Free energy of a spin-1 Heisenberg cluster of six sites

Quantum spins a, b, c, d, e, f of size 1 have H = ΣJ S·S′ = a·e + a·f + b·c + b·d + b·e + c·d + c·e. With ħ and Boltzmann's constant 1, bound F = −T ln Z at T = 2.

Bounds are rounded outwards (lower ones down, upper ones up), and the gaps between them come from the printed numbers.

There are 3⁶ = 729 states. With X = S(S + 1) = 2, the means mₙ of Hⁿ over them are m₁ = 0, m₂ = ΣJ²XX′/3 = (7×2²)/3 = 28/3 and, with two triangles, bcd and bce, m₃ = (2/3)ΣΠ(JX) − ΣJ³XX′/6 = (2/3)(2×8) − 28/6 = 6. Exact integer traces give the next ones as 680/3, 8770/27, 206800/27, 1240078/81.

Adding angular momenta, e·(a + b + c) ≥ −4, a·f ≥ −2 and (b·c + b·d + c·d) ≥ −3, so H ≥ −9. Parallel spins give the ceiling 7.

Z/729 is the mean over the spectrum of φ(x) = exp(−(1/2)x), whose derivatives alternate in sign. A Gauss, Radau or Lobatto rule replaces the spectrum by a few weighted nodes with the same first K moments. It fixes none, one or both of those two ends as nodes, and the others are the roots of an orthogonal polynomial. By Hermite's remainder it overestimates Z if it has a node at −9, and otherwise underestimates it.
K = 2: Radau gives (28/271) φ(−9) + (243/271) φ(28/27) ≈ 9.301 + 0.534, so F ≥ −17.756.
   Radau gives (21/25) φ(−4/3) + (4/25) φ(7) ≈ 1.636 + 0.005, so F ≤ −14.173.
K = 3: Lobatto gives 0.044758 φ(−9) + 0.8424 φ(−74/161) + 0.11286 φ(7) ≈ 4.029 + 1.060 + 0.003, so F ≥ −16.439.
   Gauss, from the roots of 42x² − 27x − 392, gives 0.55232 φ(−2.7505) + 0.4477 φ(3.393) ≈ 2.185 + 0.082, so F ≤ −14.820.
K = 4: Radau, from the roots of 3253x² − 7587x − 24662, gives 0.018558 φ(−9) + 0.65417 φ(−1.824) + 0.32727 φ(4.156) ≈ 1.671 + 1.628 + 0.041, so F ≥ −15.596.
   Radau, from the roots of 1477x² + 3325x − 8086, gives 0.352548 φ(−3.72205) + 0.582363 φ(1.47086) + 0.0650891 φ(7) ≈ 2.2670 + 0.2791 + 0.0020, so F ≤ −15.054.
K = 5: Lobatto, from the roots of 367317x² + 260369x − 2271310, gives 0.008615 φ(−9) + 0.4620 φ(−2.866) + 0.4758 φ(2.157) + 0.05359 φ(7) ≈ 0.775 + 1.936 + 0.162 + 0.002, so F ≥ −15.296.
   Gauss, from the roots of x³ − 0.9072x² − 23.70x + 2.467, gives 0.2197 φ(−4.492) + 0.6058 φ(0.1037) + 0.1745 φ(5.295) ≈ 2.076 + 0.575 + 0.012, so F ≤ −15.142.
K = 6: Radau, from the roots of x³ − 2.8595x² − 19.149x + 17.268, gives 0.0044365 φ(−9) + 0.31942 φ(−3.6605) + 0.5427 φ(0.8289) + 0.1334 φ(5.691) ≈ 0.3994 + 1.9917 + 0.3586 + 0.0078, so F ≥ −15.212.
   Radau, from the roots of x³ + 2.9424x² − 15.036x − 18.608, gives 0.13083 φ(−5.1581) + 0.5344 φ(−1.091) + 0.2939 φ(3.307) + 0.04089 φ(7) ≈ 1.7249 + 0.9221 + 0.0562 + 0.0012, so F ≤ −15.173.

Twenty traces took 0.3 s. Gaps are relative to −T ln 729 − F, which is 2.00 at the last row's midpoint, and K = 11 is skipped.
K | F ≥ | F ≤ | gap
6 | −15.212 | −15.173 | 2.0%
7 | −15.1894 | −15.1810 | 0.42%
8 | −15.1849 | −15.1831 | 0.090%
9 | −15.18385 | −15.18353 | 0.016%
10 | −15.183670 | −15.183617 | 0.0027%
12 | −15.1836336 | −15.1836324 | 6.0×10⁻⁵%
For the lower bound at K = 6, the bond-by-bond floor −14 gives −15.287, and the floor −7.58 from a certified diagonalization gives −15.200.

The susceptibility has χT = tr M²e^(−H/T)/Z, with M = ΣSᶻ. The same rules bound that trace, on the spectrum weighted by M², and it is divided by the opposite bound on Z. The mean of M² over all states is ΣX/3 = 4, that of M²H is (2/9)ΣJXX′ = 56/9, and higher powers of H give 1276/27, 1720/9, 12644/9, 1826152/243. With K = 12:
T | F ≥ | F ≤ | χT ≥ | χT ≤
8 | −53.299 | −53.298 | 3.300 | 3.301
4 | −27.456 | −27.455 | 2.747 | 2.748
2 | −15.184 | −15.183 | 1.973 | 1.974
1 | −9.947 | −9.945 | 1.152 | 1.155
1/2 | −8.26 | −8.13 | 0.42 | 0.82